Blume–Capel model on the triangular bilayer, with J₁, J₁′, J₂ and D

The infinite triangular bilayer consists of the integer points (x, y, z) with z = 0 or 1, with metric R² = x² + xy + y² + z². Each site has a spin S = 0 or ±1, and H = Σ J SᵢSⱼ + Σ D Sᵢ², counting each pair once, with couplings labelled by symmetry class.

class | R² | example | pairs per site
1 | 1 | (0,0,0) to (1,0,0), Δz = 0 | 3
1′ | 1 | (0,0,0) to (0,0,1), Δz = ±1 | 1/2
2 | 2 | (0,0,0) to (1,0,1) | 3

Bound the ground-state energy per site, E₀, for (J₁, J₁′, J₂, D) = (4, 1, −1, 1), (5, 2, 1, −1), (6, 5, 1, 1) and (5, −2, −3, −2).

With spatial averages Q = ⟨S²⟩ and C = ⟨SᵢSⱼ⟩, the energy per site is E = 3J₁C₁ + (1/2)J₁′C₁′ + 3J₂C₂ + DQ. An inequality that holds in every state of a small cluster can be averaged over all the cluster's symmetry images. That makes it a linear constraint on these moments in any configuration, periodic or not. Below, a, b, c, … are the values on a cluster's sites, in order, and brackets give the classes of their pairs. Each step adds a constraint that the last optimum violates, and minimizes E again. The steps were picked from a wider search, with the final certificate known.

For (4, 1, −1, 1), E = Q + 12C₁ + (1/2)C₁′ − 3C₂. Term by term, E ≥ −31/2 at the moments (Q, C₁, C₁′, C₂) = (0, −1, −1, 1).
On the pair a (0,0,0), b (1,0,1) [in class 2], the integer N = a−b has ⟨N⟩ = 0 and ⟨N²⟩ = 2Q − 2C₂, so N(N−1) ≥ 0 gives L₁ = Q − C₂ ≥ 0. It was −1 at the last optimum; now linear programming gives E ≥ −29/2 at (1, −1, −1, 1).
On the triangle a (0,0,0), b (0,1,0), c (1,0,1) [ab in class 1; ac, bc in 2], (a+b−2c)(a+b−2c−1) ≥ 0 gives L₂ = 3Q + C₁ − 4C₂ ≥ 0. It was −2; now E ≥ −13 at (1, −1, −1, 1/2).
On (0,0,0), (1,0,0), (0,1,0) [all pairs in class 1], ab + ac + bc ≥ −1 in all 3³ states, so L₃ = 1 + 3C₁ ≥ 0. It was −2; now E ≥ −11/2 at (1, −1/3, −1, 2/3).
On the sites of L₂, ab − ac − bc ≥ −1 in all 3³ states, so L₄ = 1 + C₁ − 2C₂ ≥ 0. It was −2/3; now E ≥ −89/18 at (5/9, −1/3, −1, 1/3).
On (0,0,0), (0,0,1) [in class 1′], a² + b² + 2ab ≥ 0 in all 3² states, so L₅ = Q + C₁′ ≥ 0. It was −4/9; now E ≥ −85/18 at (5/9, −1/3, −5/9, 1/3).
On the sites of L₃, a² + b² + c² + 2ab + 2ac + 2bc ≥ 0 in all 3³ states, so L₆ = Q + 2C₁ ≥ 0. It was −1/9; now E ≥ −14/3 at (2/3, −1/3, −2/3, 1/3).
The certificate is E + 14/3 = (19/6)L₃ + (3/2)L₄ + (1/2)L₅ + (1/2)L₆, in which no term is negative. From above, a search of periodic cells suggests S = −1 at (0,0,0), (1,0,1); S = +1 at (1,0,0), (0,0,1); otherwise S = 0, with periods (1,1,0), (−1,2,0) (6-site cell). Per cell SᵢSⱼ sums to −6 over 18, −2 over 3 and 6 over 18 pairs, which matches the optimum, so E₀ = −14/3.
Relative to the ordering energy (a uniformly random configuration’s energy minus this one’s), 2/3 + 14/3 = 16/3, the gap went 203%, 184%, 156%, 16%, 5.2%, 1.0%, 0, and dropping one constraint reopens it to 30% (L₃), 16% (L₄), 3.1% (L₅) or 1.0% (L₆). For general couplings the multipliers are (6J₁ + 2J₁′ + 3J₂ − 4D)/6 on L₃, −3J₂/2 on L₄, J₁′/2 on L₅ and (2D − J₁′)/2 on L₆. Varying D alone, the proof holds for 1/2 ≤ D ≤ 23/4. Below 1/2 the structure is beaten by S = −1 where y + z ≡ 0 mod 2; otherwise S = +1 (4-site cell), with moments (1, −1/3, −1, 1/3).

For (5, 2, 1, −1), E = −Q + 15C₁ + C₁′ + 3C₂. With L₁ to L₆, E ≥ −10 at (1, −1/3, −1, −1).
On the sites of L₂, ab + ac + bc ≥ −1 in all 3³ states, so L₇ = 1 + C₁ + 2C₂ ≥ 0. It was −4/3; now E ≥ −8 at (1, −1/3, −1, −1/3).
On (0,0,0), (1,0,0), (0,0,1) [ab in 1; ac in 1′; bc in 2], ab + ac + bc ≥ −1 in all 3³ states, so L₈ = 1 + C₁ + C₁′ + C₂ ≥ 0. It was −2/3; now E ≥ −22/3 at (1, −1/3, −1/3, −1/3).
On a (0,0,0), b (1,0,0), c (0,1,0), d (0,0,1), e (1,0,1), add these lines, whose means follow the arrows:
  ab + ac + bc + de → 4C₁
  ad + be → 2C₁′
  ae + bd + cd + ce → 4C₂
Over 3⁵ states the least sum is −2, so L₉ = 1 + 2C₁ + C₁′ + 2C₂ ≥ 0. It was −2/3; now E ≥ −20/3 at (1, −1/3, 1/3, −1/3).
The certificate is E + 20/3 = (25/6)L₃ + (1/2)L₇ + L₉ + (1 − Q). Take S = −1 at (0,0,0), (0,1,0), (0,0,1); otherwise S = +1, with periods (1,1,0), (−1,2,0) (6-site cell). Per cell SᵢSⱼ sums to −6 over 18, 1 over 3 and −6 over 18 pairs, which matches the optimum, so E₀ = −20/3.
Relative to the ordering energy, −2/3 + 20/3 = 6, the gap went 56%, 22%, 11%, 0, and dropping one constraint reopens it to 35% (L₃), 5.6% (L₇) or 11% (L₉). The simpler choice of S = −1 where y ≡ 0 mod 2; otherwise S = +1 (4-site cell) has moments (1, −1/3, 1, −1/3), so the certificate's nonzero term is L₉ = 2/3, and it lies 2/3 above the lower bound.

For (6, 5, 1, 1), E = Q + 18C₁ + (5/2)C₁′ + 3C₂. With L₁ to L₉, E ≥ −13/2 at (2/3, −1/3, −2/3, 1/6).
The certificate is E + 13/2 = 5L₃ + L₅ + (3/2)L₉. Take S = −1 where y + z ≡ 0 mod 2; otherwise S = +1 (4-site cell). Per cell SᵢSⱼ sums to −4 over 12, −2 over 2 and 4 over 12 pairs, and the moments are (1, −1/3, −1, 1/3), so E₀ = −13/2.
Relative to the ordering energy, 2/3 + 13/2 = 43/6, dropping one constraint reopens the gap to 28% (L₃), 4.7% (L₅) or 9.3% (L₉). The simpler choice of S = 0 everywhere has moments (0, 0, 0, 0), so the certificate's nonzero terms are L₃ = 1 and L₉ = 1, and it lies 5·1 + (3/2)·1 = 13/2 above the lower bound.

For (5, −2, −3, −2), E = −2Q + 15C₁ − C₁′ − 9C₂. With L₁ to L₉, E ≥ −11 at (1, −1/3, 1, 1/3).
On the sites of L₈, ab − ac − bc ≥ −1 in all 3³ states, so L₁₀ = 1 + C₁ − C₁′ − C₂ ≥ 0. It was −2/3; now E ≥ −31/3 at (1, −1/3, 1/3, 1/3).
On a (0,0,0), b (1,0,0), c (0,1,0), d (0,0,1), e (1,0,1) [ab, ac, bc, de in 1; ad, be in 1′; ae, bd, cd, ce in 2], N = a+b+2c−2d−2e has ⟨N⟩ = 0 and ⟨N²⟩ = 14Q + 18C₁ − 8C₁′ − 24C₂, so N(N−1) ≥ 0 gives L₁₁ = 7Q + 9C₁ − 4C₁′ − 12C₂ ≥ 0. It was −4/3; now E ≥ −10 at (1, −1/3, 0, 1/3).
On a (0,0,0), b (1,0,0), c (0,1,0), d (0,0,1), e (1,0,1), f (0,1,1) [ab, ac, bc, de, df, ef in 1; ad, be, cf in 1′; ae, af, bd, bf, cd, ce in 2], N = a+b+c−d−e−f has ⟨N⟩ = 0 and ⟨N²⟩ = 6Q + 12C₁ − 6C₁′ − 12C₂, so N(N−1) ≥ 0 gives L₁₂ = Q + 2C₁ − C₁′ − 2C₂ ≥ 0. It was −1/3; now E ≥ −29/3 at (1, −1/3, −1/3, 1/3).
The certificate is E + 29/3 = (19/6)L₃ + (7/2)L₄ + L₁₂ + 3(1 − Q). Take S = +1 where x − y − z ≡ 0 mod 3; otherwise S = −1 (6-site cell). Per cell SᵢSⱼ sums to −6 over 18, −1 over 3 and 6 over 18 pairs, which matches the optimum, so E₀ = −29/3.
Relative to the ordering energy, −4/3 + 29/3 = 25/3, the gap went 16%, 8.0%, 4.0%, 0, and dropping one constraint reopens it to 19% (L₃), 28% (L₄) or 4.0% (L₁₂). As C₂ = 1/3 + (1/6)L₃ − (1/2)L₄, any configuration within ε of E₀ has 1/3 − (1/7)ε ≤ C₂ ≤ 1/3 + (1/19)ε.

The searches whose results were kept took 0.09 s, with candidate clusters and inequalities already listed.